Two bosons and an impurity in a one-dimensional trap

Two identical bosons A of mass 4 and an atom B of mass 3 move on a continuous line, each in a harmonic trap with ħ = ω = 1. Pairs repel by gδ(x − x′), with g(AA) = 5 and g(AB) = 2. E is the lowest level of even parity of the internal motion, without the centre of mass's ½.

Bounds are rounded outwards (lower ones down, upper ones up). Gaps come from the printed numbers.

In mass-scaled coordinates this is a plane oscillator, where a pair of reduced mass μ makes a δ line of strength γ = g√μ: 5√2 = 7.0711 for AA and 2√(12/7) = 2.6186 for AB. Each ordering fills a wedge of angle φ, with cos²φ = 2 × (12/7)/4² = 3/14 (62.425°) for AAB and cos²φ = (12/7) × (12/7)/3² = 16/49 (55.150°) for ABA. Free levels are 1, 3, 3, 5, 5, 5, 7, 7, …, and hard cores on all three pairs give 1 + 180°/62.425° in AAB, so 1 ≤ E ≤ 3.884.

In the free state with (0, 0) quanta along and across AA, √π V = 7.0711 + 2 × 2.6186 ≈ 12.308, so first order estimates 1 + 12.308/√π = 7.944, beyond even the hard-core value.

Weinstein weakens each line by letting it act on only n Hermite modes. With G their free resolvent, each negative eigenvalue of 1/γ + G(ε) is a level lifted above ε. Take ε = 2.35 and the mode exp(−x²/2), which leaves 1.85 for the motion across. On one line G = Γ(−0.675)/2Γ(−0.175) = 0.3135. Between lines √π G = Σⱼ C(2j, j) 4⁻ʲ cos²ʲφ/(2j + 1 − ε):
AA and AB: −1/1.35 + (3/28)/0.65 + (27/1568)/2.65 + 0.00307/4.65 + 0.000577/6.65 + …, so the whole series gives G = −0.3208
AB and the other AB: −1/1.35 + (8/49)/0.65 + (96/2401)/2.65 + 0.0109/4.65 + 0.00311/6.65 + …, so G = −0.2660.
On AA and the normalized sum of the AB modes (whose coupling to AA gains √2), 1/γ + G = [[0.1414 + 0.3135, −0.4537], [−0.4537, 0.3819 + 0.3135 − 0.2660]], with eigenvalues −0.012 and 0.896. Of one free level under 2.35, none can stay, so E ≥ 2.35. At 2.4, [[0.509, −0.422], [−0.422, 0.510]] lifts zero of one, too few.

Rayleigh–Ritz with polynomials in each wedge's polar coordinates gives upper bounds. Gaps are relative to the shift from 1, about 2.09.
n | trial functions | lower | upper | gap | time
1 | 6 | 2.35 | 3.36 | 48% | 70 ms
2 | 15 | 3.043 | 3.094 | 2.4% | 80 ms
4 | 45 | 3.0850 | 3.0905 | 0.26% | 80 ms
8 | 91 | 3.0892 | 3.0905 | 0.062% | 0.13 s
16 | 191 | 3.09012 | 3.09044 | 0.015% | 0.23 s
32 | 305 | 3.090342 | 3.090435 | 0.0044% | 0.48 s
So 3.090342 ≤ E ≤ 3.090435. Eight modes give 2.121 without AA (whose trial ⟨V⟩ is 0.135) and 1.850 without AB (whose trial ⟨V⟩ is 0.531).

The same methods enclose the other low levels of this symmetry.
level | free | bounds (lower at n = 8) | all cores hard
second | 3 | [3.915667, 3.915672] | 1 + 180°/55.150° ≈ 4.264 in ABA
third | 3 | [4.9550, 4.9594] | 3 + 180°/62.425° ≈ 5.883 in AAB
fourth | 5 | [5.874295, 5.874301] | 3 + 180°/55.150° ≈ 6.264 in ABA
fifth | 5 | [6.171436, 6.171448] | 1 + 360°/62.425° ≈ 6.767 in AAB
sixth | 5 | [6.845, 6.857] | 5 + 180°/62.425° ≈ 7.883 in AAB

Scaling all couplings:
g(AA), g(AB) | lower at n = 16 | upper
0.5, 0.2 | 1.561681 | 1.561742
2.5, 1 | 2.58853 | 2.58897
10, 4 | 3.47624 | 3.47636
50, 20 | 3.8168722 | 3.8168782